The best order of 7 unequal line charges in a linear harmonic trap

7 classical particles move on the x axis: 2 of kind A (charge q = 1, trap energy 0.5x²), 1 of kind B (charge q = 2, trap energy 0.5x²), 2 of kind C (charge q = 3, trap energy 0.5x²) and 2 of kind D (charge q = 4, trap energy 0.5x²). A pair at distance r adds −qq′ ln r. Find the order in the ground state, and enclose its energy E₀.

Bounds, including the cost of other orders, are rounded outwards (lower ones down, upper ones up), and the closest rival's energy down and its slack up. Percentages come from the printed bounds.

Clusters first. Write each trap energy as kx²/2. The k total 7, so Lagrange's identity bounds the trap energy below by Σ_pairs kk′r²/14, and each pair can be minimized alone.
pair | number | energy | best r | minimum
AA | 1 | (1/14)r² − ln r | 2.646 | −0.4730
AB | 2 | (1/14)r² − 2 ln r | 3.742 | −1.6391
AC | 4 | (1/14)r² − 3 ln r | 4.583 | −3.0668
AD | 4 | (1/14)r² − 4 ln r | 5.292 | −4.6644
BC | 2 | (1/14)r² − 6 ln r | 6.481 | −8.2130
BD | 2 | (1/14)r² − 8 ln r | 7.483 | −12.1014
CC | 1 | (1/14)r² − 9 ln r | 7.937 | −14.1441
CD | 4 | (1/14)r² − 12 ln r | 9.165 | −20.5849
DD | 1 | (1/14)r² − 16 ln r | 10.583 | −29.7480
So E₀ ≥ −201.54. The sum of a triple's three such pair energies has the minimum (certified as below) AAB −3.404 (×1), AAC −6.260 (×2), AAD −9.455 (×2), BAC −12.753 (×4), BAD −18.288 (×4), CAC −20.205 (×2), CAD −28.292 (×8), DAD −39.077 (×2), CBC −29.324 (×1), CBD −39.766 (×4), DBD −53.009 (×1), CCD −52.195 (×2), DCD −67.951 (×2). Each pair lies in 5 triples, and dividing the total by 5 gives E₀ ≥ −197.12. The 35 clusters of 4, divided by 10, give −190.32. The 21 clusters of 5, divided by 10, give −184.68.

In a fixed order each pair energy is convex in x′ − x, so it lies above its tangent at trial positions, a constant force qq′/r. The particles then decouple. With G the net force on one from the others, minimizing kx²/2 − Gx gives E ≥ E_trial − Σ (kx − G)²/(2k) for that whole order. Take DCAABCD at −7.3, −3.3, −1.1, −0.2, 1.1, 3.4, 7.4. For each later particle, a row gives the distance, the pair energy and the force on that particle.
D₁ | 4, −16.636, 3 | 6.2, −7.298, 0.645 | 7.1, −7.84, 0.563 | 8.4, −17.026, 0.952 | 10.7, −28.443, 1.121 | 14.7, −43.006, 1.088
C₂ | 2.2, −2.365, 1.364 | 3.1, −3.394, 0.968 | 4.4, −8.89, 1.364 | 6.7, −17.119, 1.343 | 10.7, −28.443, 1.121
A₃ | 0.9, 0.105, 1.111 | 2.2, −1.577, 0.909 | 4.5, −4.512, 0.667 | 8.5, −8.56, 0.471
A₄ | 1.3, −0.525, 1.538 | 3.6, −3.843, 0.833 | 7.6, −8.113, 0.526
B₅ | 2.3, −4.997, 2.609 | 6.3, −14.724, 1.27
C₆ | 4, −16.636, 3
particle | G | kx | slack
D₁ | −7.369 | −7.3 | 0.0024
C₂ | −3.16 | −3.3 | 0.0098
A₃ | −1.149 | −1.1 | 0.0012
A₄ | −0.255 | −0.2 | 0.0015
B₅ | 0.884 | 1.1 | 0.023
C₆ | 3.573 | 3.4 | 0.015
D₇ | 7.476 | 7.4 | 0.0029
The rows' pair energies sum to −120.249 − 60.211 − 14.544 − 12.481 − 19.721 − 16.636, and the trap adds 66.480. The minimum for DCAABCD is therefore in [−177.418, −177.361].

trial for DCAABCD | lower | upper | gap/(Σ_pairs qq′)
equal spacing 2.5 from −7.5, matched to the equilibrium | −203 | −164 | 29%
equilibrium rounded to 0.1 | −177.418 | −177.361 | 0.043%
equilibrium rounded to 0.01 | −177.37601 | −177.37538 | 0.00047%
equilibrium rounded to 0.001 | −177.3755089 | −177.3755072 | 1.3×10⁻⁶%
Here Σ_pairs qq′ = 134. Measured from the final upper bound, the cluster bounds leave 18%, 15%, 9.7% and 5.5%.

The closest rival, DCABACD, taken at −7.4, −3.3, −1.2, 0, 1.2, 3.3, 7.4, has the unbalanced forces 0.079, −0.172, 0.059, 0, −0.059, 0.172, −0.079, so it can't go below its energy less its slack, −177.000 − 0.040 = −177.04. Certifying all 318 orders (up to reflection) at their equilibria, in interval arithmetic, took 0.6 s. The table has the lowest 14 and the highest two.
rank | order | spacings | E, at least
1 | DCAABCD | 4.05, 2.15, 0.89, 1.28, 2.39, 4.00 | −177.3755078
2 | DCABACD | 4.03, 2.15, 1.19, 1.19, 2.15, 4.03 | −177.009
3 | DBCAACD | 3.87, 2.06, 1.63, 0.90, 2.16, 4.05 | −175.47
4 | DBAACCD | 3.96, 1.64, 0.88, 1.55, 2.68, 3.96 | −174.85
5 | DBACACD | 3.93, 1.64, 1.40, 1.48, 2.18, 4.02 | −174.41
6 | DACABCD | 3.98, 1.22, 1.71, 1.33, 2.39, 3.99 | −173.63
7 | DACBACD | 3.97, 1.20, 2.05, 1.19, 2.17, 4.02 | −173.16
8 | DABACCD | 4.00, 1.03, 1.35, 1.58, 2.67, 3.95 | −172.86
9 | DABCACD | 3.99, 1.01, 1.91, 1.47, 2.19, 4.01 | −172.31
10 | CDAABCD | 3.28, 2.63, 0.90, 1.29, 2.40, 4.00 | −172.12
11 | CDBAACD | 3.24, 2.87, 1.29, 0.90, 2.16, 4.05 | −172.07
12 | CCBAADD | 3.08, 2.40, 1.33, 0.91, 2.56, 4.23 | −171.79
13 | DAABCCD | 4.06, 0.88, 1.03, 1.99, 2.66, 3.94 | −171.78
14 | DAACBCD | 4.06, 0.88, 1.26, 2.01, 2.38, 3.96 | −171.77
317 | ABDDCCA | 0.75, 1.81, 3.12, 2.73, 2.32, 0.84 | −129.89
318 | ABCDDCA | 0.76, 1.64, 2.63, 3.19, 2.52, 0.83 | −129.47
The first equilibrium's energy is at most −177.3755077. So −177.3755078 ≤ E₀ ≤ −177.3755077, and the ground state is DCAABCD. Any inequivalent order costs at least 0.36 more, about 0.27% of Σ_pairs qq′.